The saturation field of a Heisenberg magnet on an infinite decorated chain of three sites per cell

Site i has spin sᵢ and spin vector Sᵢ (ħ = 1). H is the sum of h over all shifts of the site numbers by multiples of 3. When −BΣᵢ Sᵢᶻ is added, the fully polarized state is a ground state exactly when B ≥ B*. Enclose B* for
  (a) h = 3S₁·S₂ + S₁·S₄ + 3S₂·S₃ + 3S₂·S₅ + S₂·S₆ + 3S₃·S₅, with all spins 1
  (b) h = S₁·S₂ + S₁·S₄ + S₂·S₃ + S₂·S₅ + S₂·S₆ + S₃·S₅, with all spins 1
  (c) h = S₁·S₂ + S₁·S₄ + S₂·S₃ + 2S₂·S₅ + 2S₂·S₆ + S₃·S₅, with all spins 1/2
  (d) h = 2S₁·S₂ + 3S₁·S₄ + 3S₂·S₃ + 3S₂·S₅ + S₂·S₆ + 3S₃·S₅, with spin 1 on site 1; 1/2 on sites 2 and 3

Bounds are rounded outwards (lower ones down, upper ones up). Percentages come from the rounded numbers as printed.

(a) Put nᵢ = sᵢ − Sᵢᶻ ≥ 0 and let J be the couplings. Counted from the polarized state, the energy is Σ Jnᵢnⱼ + Σ (B − Σⱼ Jsⱼ)nᵢ plus the transverse exchange. With |A|² = A†A, that exchange is the cross part of W/2, where
  W = (3/4)|4S₁⁺ + S₂⁺|² + |S₁⁺ + S₄⁺|² + (1/4)|4S₃⁺ + S₅⁺|² + 2|S₂⁺ + S₃⁺ + S₅⁺|² + |S₂⁺ + S₅⁺ + S₆⁺|² + translates.
The rest of W is Σ κᵢSᵢ⁻Sᵢ⁺, and Sᵢ⁻Sᵢ⁺ = nᵢ(2sᵢ + 1 − nᵢ) ≤ 2sᵢnᵢ. Both W and Σ Jnᵢnⱼ are nonnegative and can be dropped. So no number of flips lowers the energy once B ≥ Σⱼ Jsⱼ + κᵢsᵢ at every site:
site | Σⱼ Jsⱼ | κᵢ | field
1 | 5 | 12 + 1 + 1 = 14 | 19
2 | 16 | 3/4 + 1/4 + 2 + 2 + 1 + 1 = 7 | 23
3 | 7 | 4 + 2 + 1 = 7 | 14
So B* ≤ 23.

One magnon, made by Σ uᵢSᵢ⁻, lowers the energy if B < Σ Jsᵢsⱼ(uᵢ − uⱼ)²/Σ sᵢuᵢ². With u = (−1, 5, 0), changing sign from cell to cell,
  B* ≥ [3·6² + 2² + 7·5² + 3·10²]/[1² + 5²] = 587/26 ≥ 22.5769.

Hence 22.5769 ≤ B* ≤ 23, a gap of 1.9% of the lower bound.

(b) Now
  W = (2/13)|3S₁⁺ + S₂⁺|² + (7/52)|4S₁⁺ + S₂⁺|² + |S₁⁺ + S₄⁺|² + (1/4)|4S₃⁺ + S₅⁺|² + |S₂⁺ + S₅⁺ + S₆⁺|² + translates.
It is enough that B reach these fields:
site | Σⱼ Jsⱼ | κᵢ | field
1 | 3 | 18/13 + 28/13 + 1 + 1 = 72/13 | 111/13
2 | 6 | 2/13 + 7/52 + 1/4 + 1 + 1 = 33/13 | 111/13
3 | 3 | 4 + 1 = 5 | 8
So B* ≤ 111/13.

With u = (−2, 6, 1), changing sign from cell to cell,
  B* ≥ [8² + 4² + 5² + 12² + 2·7²]/[2² + 6² + 1²] = 347/41 ≥ 8.4634.

Hence 8.4634 ≤ B* ≤ 8.5385, a gap of 0.89% of the lower bound.

(c) Now
  W = (1/4)|4S₁⁺ + S₂⁺|² + |S₁⁺ + S₄⁺|² + |S₂⁺ + S₅⁺|² + (1/4)|S₂⁺ + 4S₆⁺|² + (1/4)|4S₃⁺ + S₅⁺|² + |S₂⁺ + S₅⁺ + S₆⁺|² + translates.
It is enough that B reach these fields:
site | Σⱼ Jsⱼ | κᵢ | field
1 | 3/2 | 4 + 1 + 1 = 6 | 9/2
2 | 9/2 | 1/4 + 1 + 1 + 1/4 + 1/4 + 1 + 1 = 19/4 | 55/8
3 | 2 | 4 + 4 + 1 = 9 | 13/2
So B* ≤ 55/8.

With u = (−1, 8, 2), changing sign from cell to cell,
  B* ≥ [(1/4)·9² + (1/4)·2² + (1/4)·6² + (1/2)·16² + (3/4)·10²]/[(1/2)·1² + (1/2)·8² + (1/2)·2²] = 311/46 ≥ 6.7608.

Hence 6.7608 ≤ B* ≤ 6.875, a gap of 1.7% of the lower bound.

(d) Now
  W = (23/32)|S₁⁺ + 2S₂⁺|² + (3/16)|S₁⁺ + 3S₂⁺|² + 3|S₁⁺ + S₄⁺|² + (1/4)|4S₃⁺ + S₅⁺|² + 2|S₂⁺ + S₃⁺ + S₅⁺|² + |S₂⁺ + S₅⁺ + S₆⁺|² + translates.
It is enough that B reach these fields:
site | Σⱼ Jsⱼ | κᵢ | field
1 | 7 | 23/32 + 3/16 + 3 + 3 = 221/32 | 445/32
2 | 17/2 | 23/8 + 27/16 + 1/4 + 2 + 2 + 1 + 1 = 173/16 | 445/32
3 | 7/2 | 4 + 2 + 1 = 7 | 7
So B* ≤ 445/32.

With u = (4, −3, 0), changing sign from cell to cell,
  B* ≥ [7² + 3·8² + (7/4)·3² + (3/4)·6²]/[4² + (1/2)·3²] = 1135/82 ≥ 13.8414.

Hence 13.8414 ≤ B* ≤ 13.9063, a gap of 0.47% of the lower bound.